Certifying the spin gap of [5]radialene in the Hubbard model

The molecule is C₁₀H₁₀, with the SMILES C=C1C(=C)C(=C)C(=C)C1=C. Its 10 carbons, numbered in that order, have one π orbital each, and the 10 bonds are 1–2–3–4, 5–6, 7–8, 9–10, 2–9, 3–5, 5–7 and 7–9. The Hamiltonian is H = −t Σ hᵢⱼ + U Σ nᵢ↑nᵢ↓, where hᵢⱼ = Σσ (c†ᵢσ cⱼσ + h.c.) hops along a bond. Here t = 1 and U = 3, so energies are in units of t.

For 10 π electrons in this finite lattice model, E(S) is the lowest energy with total spin S. Which spin lies lowest, and by how much?

Bounds are rounded outwards (lower ones down, upper ones up). Gaps and percentages come from the rounded numbers.

The Hückel levels are −2.414, −1.356 (twice), −0.477 (twice), 0.414, 0.738 (twice) and 2.095 (twice), so 10 free electrons close a shell below a gap of 0.891. The odd ring on atoms 2, 3, 5, 7 and 9 puts the graph outside Lieb's theorem. The table has the first four of the six possible spins.

S | multiplets | free electrons | E(S) ≤ (Lanczos vector)
0 | 19,404 | −12.16 | −6.671
1 | 29,700 | −11.27 | −6.152
2 | 12,375 | −10.05 | −5.505
3 | 1,925 | −7.96 | −4.435

The trial states suggest Δ = E(1) − E(0) ≈ 0.519, but a positive lower bound on Δ needs a lower bound on E(1) above −6.671. We minimize ⟨H⟩ over moments for which ⟨A†B⟩ is a positive semidefinite matrix, and verify the dual solution in interval arithmetic. The sector enters as ⟨A†Z⟩ = 0 for Z = Σnᵢ − 10 and the total Sᶻ − S and S⁺, which annihilate a multiplet's top state. Moments are averaged over the 10 permutations of the atoms that preserve H. Rung 0 draws A and B from 1, cᵢσ, nᵢ, nᵢ↑nᵢ↓, cᵢ↑cᵢ↓ and the spins Sᵢ, and each later rung adds a family, all together with adjoints, spin-rotated images and i ↔ j.

rung | added | moments | seconds | E(0) ≥ | E(1) ≥ | Δ ≥ | Δ ≤
0 | – | 49 and 85 | 0.2 | −12.160 | −11.269 | −4.598 | 6.008
1 | nᵢ↓cᵢ↑ on the 10 atoms | 66 and 119 | 0.2 | −7.316 | −6.989 | −0.318 | 1.164
2 | Sᶻᵢcⱼ↑ + S⁻ᵢcⱼ↓ on the 10 bonds | 119 and 229 | 0.5 | −6.896 | −6.541 | 0.130 | 0.744
3 | Sᶻᵢcₖ↑ + S⁻ᵢcₖ↓ on the 15 pairs i, k two bonds apart | 252 and 525 | 3.0 | −6.789 | −6.462 | 0.209 | 0.637
4 | c†ᵢσ cⱼσ′ and cᵢσ cⱼσ′ on the 10 bonds | 308 and 660 | 4.5 | −6.787 | −6.453 | 0.218 | 0.635
5 | nᵢcⱼ↑ on the 10 bonds | 415 and 883 | 9.8 | −6.780 | −6.427 | 0.244 | 0.628
6 | c†ⱼ↓cᵢ↑cᵢ↓ on the 10 bonds | 545 and 1150 | 15 | −6.755 | −6.392 | 0.279 | 0.603

Rung 2 is the first to prove Δ > 0, and the last bracket is 62% as wide as the expected gap. For the other spins, rung 1 without the condition on S⁺ gives E(S) ≥ −6.248 for all S ≥ 2. So the ground state is a singlet, and these bounds put every other spin at least 0.279 higher. The differences of each rung's two lower bounds, 0.327, 0.355, 0.327, 0.334, 0.353 and 0.363 from rung 1 on, are only estimates. At rung 6, a rotation-invariant mixture with only ⟨S²⟩ ≥ 2 has 545 moments and gives E(1) ≥ −6.724, a loss of 0.332. Keeping Sᶻ = 1 but dropping the condition on S⁺ gives −6.392, with no loss at these digits.

Some uncertified moments at rung 6, beside the symmetry-averaged trial states', are:

moment | S = 0, optimum | S = 0, trial | S = 1, optimum | S = 1, trial
⟨Sᶻ₁⟩ | 0.000 | 0.000 | 0.183 | 0.182
⟨Sᶻ₂⟩ | 0.000 | 0.000 | 0.017 | 0.018
⟨h₁₂⟩ | 1.344 | 1.391 | 1.109 | 1.119
⟨h₂₃⟩ | 0.731 | 0.686 | 0.836 | 0.802
electrons per orbital at −1.356 | 1.861 | 1.853 | 1.844 | 1.820
electrons per orbital at −0.477 | 1.655 | 1.698 | 1.377 | 1.381
electrons per orbital at 0.414 | 0.407 | 0.328 | 0.769 | 0.748
electrons per orbital at 0.738 | 0.226 | 0.230 | 0.341 | 0.365

For other values of U the first rungs give these lower bounds on Δ.

U | E(0) ≤ | E(1) ≤ | difference | rung 1 | rung 2 | rung 3 | rung 4 | rung 5 | rung 6
1 | −9.896 | −9.149 | 0.747 | 0.424 | 0.574 | 0.598 | 0.606 | 0.633 | 0.654
2 | −8.084 | −7.466 | 0.618 | −0.004 | 0.312 | 0.362 | 0.371 | 0.402 | 0.435
4 | −5.585 | −5.144 | 0.441 | −0.523 | 0.012 | 0.117 | 0.123 | 0.145 | 0.178
8 | −3.208 | −2.949 | 0.259 | −0.714 | −0.119 | 0.011 | 0.014 | 0.026 | 0.043
16 | −1.671 | −1.535 | 0.136 | −0.515 | −0.081 | 0.008 | 0.009 | 0.014 | 0.021